23 + 3 unequal charges on the sphere S² with the Coulomb repulsion 1/r

26 classical particles lie on the unit sphere in ℝ³: 23 of kind A with charge q = 1 and 3 of kind B with charge q = 10. A pair at chord distance r has the energy qq′ times 1/r. Enclose the lowest total energy E₀.

Bounds are rounded outwards (lower ones down, upper ones up). Unless stated otherwise, gaps come from the printed bounds, and shares of the gap are rounded so that they add up.

With t = x·y = 1 − r²/2, two unit charges have f(t) = 1/(2 − 2t)^(1/2). The zonal polynomials of S² are P₁ = t, P₂ = (3t² − 1)/2, P₃ = (5t³ − 3t)/2, P₄ = (35t⁴ − 30t² + 3)/8, … By the addition theorem, Σ_ij z_i z_j P_k(t_ij) ≥ 0 for any weights z.

First take z = q. Then any h = Σ c_k P_k ≤ f with c₁, c₂, … ≥ 0 gives E₀ ≥ [2809c₀ − 323h(1)]/2, as Σq = 53 and Σq² = 323. That is the Delsarte–Yudin problem for M = 2809/323 ≈ 8.697 equal particles. If their low multipoles vanished, a particle's partners would have Σ t^j = M⟨t^j⟩ − 1, with the uniform average ⟨t^j⟩, that is −1, 1.8989, −1, 0.7393, … The best h of degree m touches f at the nodes t of their Gauss or Radau rule, with weights w, and proves 161.5 Σ w f. The table uses the unrounded t and w.
m | t (w) | f(t) | lower bound
1 | −0.130 (7.7) | 0.6652 | 826
2 | −1 (1.79), 0.134 (5.9) | 0.5000, 0.7599 | 869.3
3 | −0.699 (3.19), 0.274 (4.5) | 0.5424, 0.8297 | 883.1

A single h touches f at the same t for all pairs, whatever their charges. Instead give pairs of the kinds a and b their own h_ab = c_ab + Σ G_k[a, b] P_k ≤ f. If the matrices G_k are positive semidefinite, each multipole term T_k = ½ Σ_ij q_i q_j G_k[a_i, a_j] P_k(t_ij) is nonnegative, and E is a constant plus Σ_pairs qq′(f − h_ab) + Σ T_k. A certificate of degree 4, checked in interval arithmetic, is
h_AA = 0.85129 + 0.6318 P₁ + 0.4389 P₂ + 0.2853 P₃ + 0.1269 P₄
h_AB = 0.816 + 0.4834 P₁ + 0.234 P₂ + 0.0827 P₃ + 0.0153 P₄
h_BB = 0.76719 + 0.3699 P₁ + 0.1248 P₂ + 0.024 P₃ + 0.0019 P₄
The G_k pass an exact positivity test, with determinants 2.7×10⁻⁵, 1.9×10⁻⁵, 7.9×10⁻⁶, 7.0×10⁻⁶. The constant is qq′c_ab for each pair, less ½q² Σ_k G_k[a, a] for each particle:
E₀ ≥ 253 × 0.85129 + 690 × 0.816 + 300 × 0.76719 − 11.5 × 1.4829 − 150 × 0.5206 = 913.43002.

Semidefinite programs give the best certificates. The middle columns are the dual optimum's nearest shell with at least 0.05 partners, as t (partners), and are uncertified.
degree | A around A | A around B | B around B | lower bound | seconds
1 | 0.071 (22) | −0.112 (23) | −0.331 (2) | 832.1 | 0.08
2 | 0.413 (18.03) | 0.148 (16.22) | −0.22 (2) | 880.6 | 0.1
4 | 0.723 (9.31) | 0.278 (14.25) | −0.206 (1.57) | 913.5 | 0.2
6 | 0.799 (5.48) | 0.412 (12.14) | −0.5 (2) | 923.32 | 0.3
9 | 0.838 (3.92) | 0.463 (9.91) | −0.5 (2) | 926.758 | 0.4
15 | 0.839 (3.83) | 0.472 (9.43) | −0.5 (2) | 926.934 | 0.6
24 | 0.839 (3.84) | 0.473 (9.39) | −0.5 (2) | 926.937 | 1.3

The best of 800 numerical descents (point group D3h) has its nearest pairs in these ranges (up to four in a row).
pairs | t (partners) | energy of all such pairs
A around A | 0.85 to 0.84 (3.65), 0.55 to 0.4 (4.43), 0.04 to −0.08 (4.17), −0.4 to −0.55 (5.48) | 221.6682
A around B | 0.5 to 0.42 (10), 0 to −0.001 (6), −0.47 (4), −0.85 (2) | 532.2252
B around B | −0.5 (2) | 173.2051
So 926.937 ≤ E₀ ≤ 927.099. Relative to the correlation energy (the 315.9 saved over random positions), the gap is 14% with a single h of degree 3, and with matrices 30% at degree 1, 15% at 2, 4.3% at 4, 1.2% at 6, 0.11% at 9, 0.052% at 15 and 0.051% at 24.

From unrounded values, the last gap comes from T₆ (32%), f − h on AB pairs (24%), f − h on AA pairs (11%), T₈ (8%) and other terms, each no larger (25% in all). In the degree-24 certificate, the top eigenvectors of G₁, G₂, …, times the charges, weight a B 6.95, 4.49, 2.15, 0.22, −1.02, −1.46, −1.08, −0.1 times as much as an A, against the charge ratio 10.